Two equal rooms joined by one door

The hard box 0 < x < 14, 0 < y < 11 has a thin hard wall at x = 7, open for 3 < y < 5. Bound the lowest levels of the continuum −∇².

Bounds, including those on the lowest level's shift, are rounded outwards (lower ones down, upper ones up). Gaps and the shift come from the printed numbers.

Without the wall, the first levels are 317π²/23716 = 0.1319 and 170π²/5929 = 0.282987. With the door shut, the first is 170π²/5929 = 0.282987. At energy E, the mode sin qy with q = mπ/11 has κ = √(q² − E), and with unit value at the wall and zero at both ends, its slope drops there by D = 2κ coth 7κ.

Weinstein's method lowers the levels by relaxing ψ = 0 on the wall to the single condition ∫gψ dy = 0. Take g = 1 on (0, 2.75), 9 on (2.75, 3), 12 on (5, 5.25) and 2 on (5.25, 11), so that G = ∫g sin qy dy = [1 + 8 cos(11q/4) − 9 cos(3q) + 12 cos(5q) − 10 cos(21q/4) − 2 cos(11q)]/q. At E = 0.257:

m | κ | D | G | G²/D ≤
1 | 0.41885i | −3.937 | 13.157 | −43.96
2 | 0.2632 | 0.5535 | −2.337 | 9.87
3 | 0.6907 | 1.382 | 2.399 | 4.17
4 | 1.024 | 2.048 | 0.119 | 0.01
5 | 1.335 | 2.670 | 3.813 | 5.45
6 | 1.637 | 3.274 | −2.043 | 1.28
7 | 1.934 | 3.868 | −2.642 | 1.81
8 | 2.228 | 4.456 | −1.750 | 0.69
9 | 2.520 | 5.040 | 5.018 | 5.00
10 | 2.8106 | 5.621 | 3.762 | 2.52

The later terms add at most 11.93, for a total of at most −1.23. A negative total means that the constraint removes the one level below E, so λ₁ ≥ 0.257. From above, let ψ solve −∇²ψ = Eψ in each room. Across the door it is piecewise linear, with 0 at the ends and 5 at 3.5, 6 at 4 and 6 at 4.5. Its transform is F = [−10 sin(3q) + 8 sin(7q/2) + 2 sin(4q) + 12 sin(9q/2) − 12 sin(5q)]/q². At E = 0.271:

m | κ | D | F | F²D ≤
1 | 0.435239i | −9.143 | 7.6974 | −541.7
2 | 0.2351 | 0.5065 | 6.121 | 19.0
3 | 0.6805 | 1.361 | −2.417 | 8.0
4 | 1.017 | 2.034 | −7.3837 | 110.9
5 | 1.3297 | 2.659 | −3.444 | 31.6
6 | 1.6326 | 3.265 | 3.655 | 43.7
7 | 1.930 | 3.860 | 5.381 | 111.8
8 | 2.2247 | 4.449 | 0.943 | 4.0
9 | 2.517 | 5.034 | −3.264 | 53.7
10 | 2.808 | 5.616 | −2.7216 | 41.6

The later terms add at most 82.9, for a total of at most −34.5. This has the sign of ∫|∇ψ|² − Eψ², so λ₁ ≤ 0.271. With several functions of each kind the sums become matrices, whose negative eigenvalues count the levels. The first row below starts afresh, with a constant g on each piece of wall and a single hat function in each door, and later rows subdivide these, most finely near the wall's tips. Levels that the first row already fixes to within 0.05% are left out.

functions g, ψ | λ₁ | λ₃ | λ₅ | λ₁'s gap/shift | time
2, 1 | 0.240 to 0.273 | 0.480 to 0.521 | 0.680 to 0.837 | 224% | 0.1 s
8, 5 | 0.2665 to 0.2692 | 0.5122 to 0.5175 | 0.808 to 0.821 | 18% | 90 ms
16, 9 | 0.26790 to 0.26848 | 0.5162 to 0.5170 | 0.8139 to 0.8168 | 3.9% | 0.2 s
32, 19 | 0.268198 to 0.268254 | 0.5167 to 0.5168 | 0.8153 to 0.8156 | 0.38% | 0.2 s

The shift of λ₁ from the shut room is 0.01473 to 0.01479, and the table divides by the first. This shift is also the splitting from the lowest odd state, since that ignores the door.